Bound states of a waveguide junction with four leads

· · ↑ · · · ·
· A B → · · ·
· · C · · · ·
· · D E · · ·
· F G H I J ·
← K L M · N O
· · · · · · ↓

The lettered columns are 2, 2, 2, 2, 2 and 1 wide, and the rows, from the top, 1, 2, 1, 1 and 1 high. Each arrow continues its row or column to infinity. With hard walls, bound the eigenvalues λₙ of −∇² below the continuum.

Bounds are rounded outwards (lower ones down, upper ones up). Gaps and binding energies come from the printed numbers.

The leads are 1 and 2 wide, so the continuum's edge is π²/4 = 2.467401. Hersch's method gives each shared border its own number p, and adds p∫ψ² over that border to the energy on one side and −p∫ψ² on the other, which changes nothing in total. Each piece then separates into intervals with these Robin coefficients at their ends (∞ at walls), and λ₁ is at least the lowest piece's level. The table gives each interval's two coefficients and its ground state, with rounded constants and coordinates measured within the piece, and adds up the exact levels, each rounded down.

piece | x ends: ground state | y ends: ground state | level ≥
A | (∞, −2.92): sinh(2.92x) | (∞, ∞): sin(πy) | −8.527 + 9.869 = 1.342
B | (2.92, 2.92): sin(1.19x + 0.39) | (−0.55, 1.06): sinh(0.250(1−y) + 0.24) | 1.404 − 0.063 = 1.341
C | (∞, ∞): sin(πx/2) | (−1.05, 0.55): cosh(1.06(2−y) + 0.58) | 2.467 − 1.123 = 1.344
D | (∞, 0.57): sin(1.04x) | (−0.35, 1.05): sin(0.518(1−y) + 0.46) | 1.074 + 0.268 = 1.342
E | (−0.57, ∞): sinh(0.329(2−x)) | (−0.46, ∞): sin(1.21(1−y)) | −0.108 + 1.455 = 1.347
F | (∞, −1.32): sinh(1.31x) | (0.32, ∞): sin(1.75(1−y)) | −1.706 + 3.067 = 1.361
G | (1.32, 0.18): sin(0.678x + 0.47) | (0.62, 0.35): cos(0.940y − 0.58) | 0.459 + 0.883 = 1.342
H | (−0.18, 2.92): sin(0.532(2−x) + 0.18) | (0.72, 0.46): cos(1.03y − 0.61) | 0.283 + 1.061 = 1.344
I | (−2.92, 1.71): cosh(2.92(2−x) + 0.67) | (∞, ∞): sin(πy) | −8.527 + 9.869 = 1.342
J | (−1.71, ∞): sinh(1.71(2−x)) | (1.11, ∞): sin(2.06(1−y)) | −2.912 + 4.260 = 1.348
K | (2.92, −0.72): sinh(0.657x + 0.23) | (∞, −0.32): sin(1.34y) | −0.432 + 1.783 = 1.351
L | (0.72, 0.07): cos(0.532x − 0.93) | (∞, −0.62): sin(1.03y) | 0.283 + 1.057 = 1.340
M | (−0.07, ∞): sin(0.738(2−x)) | (∞, −0.72): sin(0.891y) | 0.544 + 0.794 = 1.338
N | (∞, 2.21): sin(1.30x) | (∞, −1.11): sinh(0.581y) | 1.701 − 0.338 = 1.363
O | (−2.21, ∞): sinh(2.15(1−x)) | (2.92, ∞): sin(2.44(1−y)) | −4.627 + 5.975 = 1.348

The leads at B, K and O, with p = −2.92, have π² − 2.92² ≥ 1.343 and the lead at B, with p = −1.06, has π²/4 − 1.06² ≥ 1.343. So λ₁ ≥ 1.338.

Cutting off a lead 1.5 widths down with a Robin wall of coefficient κ leaves a tail that costs at least its threshold minus κ². So λₙ is at least the smaller of that and the cut region's n-th level, which finite elements bound by Lehmann–Goerisch. The same functions, with tails that decay at the rate κ, give upper bounds. Binding is the edge minus the upper bound.

n | widest lead's κ | lower | upper | binding/edge | gap/binding
1 | 1.018 | 1.43049 | 1.43052 | 42.0% | 0.0029%
2 | 0.3206 | 2.36446 | 2.36456 | 4.17% | 0.097%

Neumann cuts at the arrows' tails (Robin ones in narrower leads) leave level 3 at or above 2.737, so exactly two levels lie below the edge. The maps give the trial probabilities in percent (uncertified), with the sign of ψ, or ± where both signs matter.

n = 1, with under 1% in the leads:
<1 <1  ·  ·  ·  ·
 ·  3  ·  ·  ·  ·
 · 17  8  ·  ·  ·
 1 33 21 <1 <1  ·
 1 10  6  · <1 <1

n = 2, with 43% in the leads:
 <1 +31   ·   ·   ·   ·
  · +23   ·   ·   ·   ·
  ·  +1  <1   ·   ·   ·
 <1  <1  −1  <1  <1   ·
 <1  <1  −1   ·  <1  <1